Is the ground state in a magnetic field rotationally symmetric?

(a) A particle in the plane has H = −∇² − BL + B²r²/4 + v, with L its angular momentum, B = 6 and v = r⁴/4 − 8r². Let E(m) be its lowest energy with L = m. Without a field the ground state has m = 0. Prove or refute that it still has.
(b) As in (a), with v = r⁴/2 − 8r².
(c) As in (a), with v = 4r⁴ − 8r².

Bounds are rounded outwards (lower ones down, upper ones up). Differences and percentages come from the rounded numbers as printed.

(a) For ψ = rᵐe^(imθ)f(r) with m ≥ 0, f is a radial function in 2m + 2 dimensions with V = v + B²r²/4 − mB, and E(−m) = E(m) + 2mB.

For m = 5, V = r⁴/4 + r² − 30. Take f = φ = r e^(−r²), so that f′/φ = 1/r − 2r. Averaging over the normalized φ², ⟨rⁿ⁺²⟩/⟨rⁿ⟩ = (n + 14)/4, so ⟨1/r²⟩ = 1/3, ⟨r²⟩ = 7/2 and ⟨r⁴⟩ = 14. Then
  kinetic = ⟨4r² − 4 + 1/r²⟩ = 14 − 4 + 1/3 = 31/3
  potential = ⟨r⁴/4 + r² − 30⟩ = 7/2 + 7/2 − 30 = −23
and E(5) ≤ 31/3 − 23 = −38/3 < −12.66.

For m = 0, V = r⁴/4 + r². For real W(r), integrating ‖ψ′ + Wψ‖² by parts gives H = A†A + U, with A = d/dr + W and U = V + div W − W², where div W = W′ + W/r (it is enough to treat ψ that vanish near r = 0). As A†A ≥ 0, E(0) ≥ inf U, and a number lies under U if the difference can be written with no negative term. With W = ar, U = r⁴/4 + (1 − a²)r² + 2a, and inf U is largest near a = 1.19. For W = 5r/4,
  div W = 5/2 and W² = 25r²/16
  U = r⁴/4 − 9r²/16 + 5/2
  U − 13/6 = r⁴/4 − 9r²/16 + 1/3 = (1/4)(r² − 9/8)² + 13/768 ≥ 0
so E(0) ≥ 13/6 > 2.16.

So the claim is false. Uncertified, the levels for m = 0 to 5 are 2.358, −1.021, −4.187, −7.172, −9.997 and −12.678. The proved E(0) − E(5) ≥ 2.16 + 12.66 = 14.82 is 99% of the numerical difference.

(b) For m = 5, V = r⁴/2 + r² − 30. Take f = φ = e^(−r²), so that f′/φ = −2r. Averaging over the normalized φ², ⟨rⁿ⁺²⟩/⟨rⁿ⟩ = (n + 12)/4, so ⟨r²⟩ = 3 and ⟨r⁴⟩ = 21/2. Then
  kinetic = ⟨4r²⟩ = 12
  potential = ⟨r⁴/2 + r² − 30⟩ = 21/4 + 3 − 30 = −87/4
and E(5) ≤ 12 − 87/4 = −39/4 = −9.75.

For m = 0, V = r⁴/2 + r². With W = ar, U = r⁴/2 + (1 − a²)r² + 2a, and inf U is largest near a = 1.32. For W = 4r/3,
  div W = 8/3 and W² = 16r²/9
  U = r⁴/2 − 7r²/9 + 8/3
  U − 7/3 = r⁴/2 − 7r²/9 + 1/3 = (1/2)(r² − 7/9)² + 5/162 ≥ 0
so E(0) ≥ 7/3 > 2.33.

So the claim is false. Uncertified, the levels for m = 0 to 5 are 2.598, −0.410, −3.114, −5.565, −7.798 and −9.836. The proved E(0) − E(5) ≥ 2.33 + 9.75 = 12.08 is 97% of the numerical difference.

(c) For m = 2, V = 4r⁴ + r² − 12. The state f = e^(−ar²/2) has ⟨rⁿ⁺²⟩/⟨rⁿ⟩ = (n + 6)/(2a), and kinetic energy 3a. So ⟨H⟩ = 3a + 48/a² + 3/a − 12, which has a minimum near a = 3.28, and a = 3 gives E(2) ≤ 9 + 16/3 + 1 − 12 = 10/3 < 3.34.

For m = 0, V = 4r⁴ + r². With W = ar, U = 4r⁴ + (1 − a²)r² + 2a, and inf U is largest near a = 2.17. For W = 2r,
  div W = 4 and W² = 4r²
  U = 4r⁴ − 3r² + 4
  U − 55/16 = 4r⁴ − 3r² + 9/16 = 4(r² − 3/8)² ≥ 0
so E(0) ≥ 55/16 > 3.43.

So the claim is false. Uncertified, the levels for m = 0 to 4 are 4.121, 3.257, 3.118, 3.556 and 4.483. The proved E(0) − E(2) ≥ 3.43 − 3.34 = 0.09 is 9.0% of the numerical difference.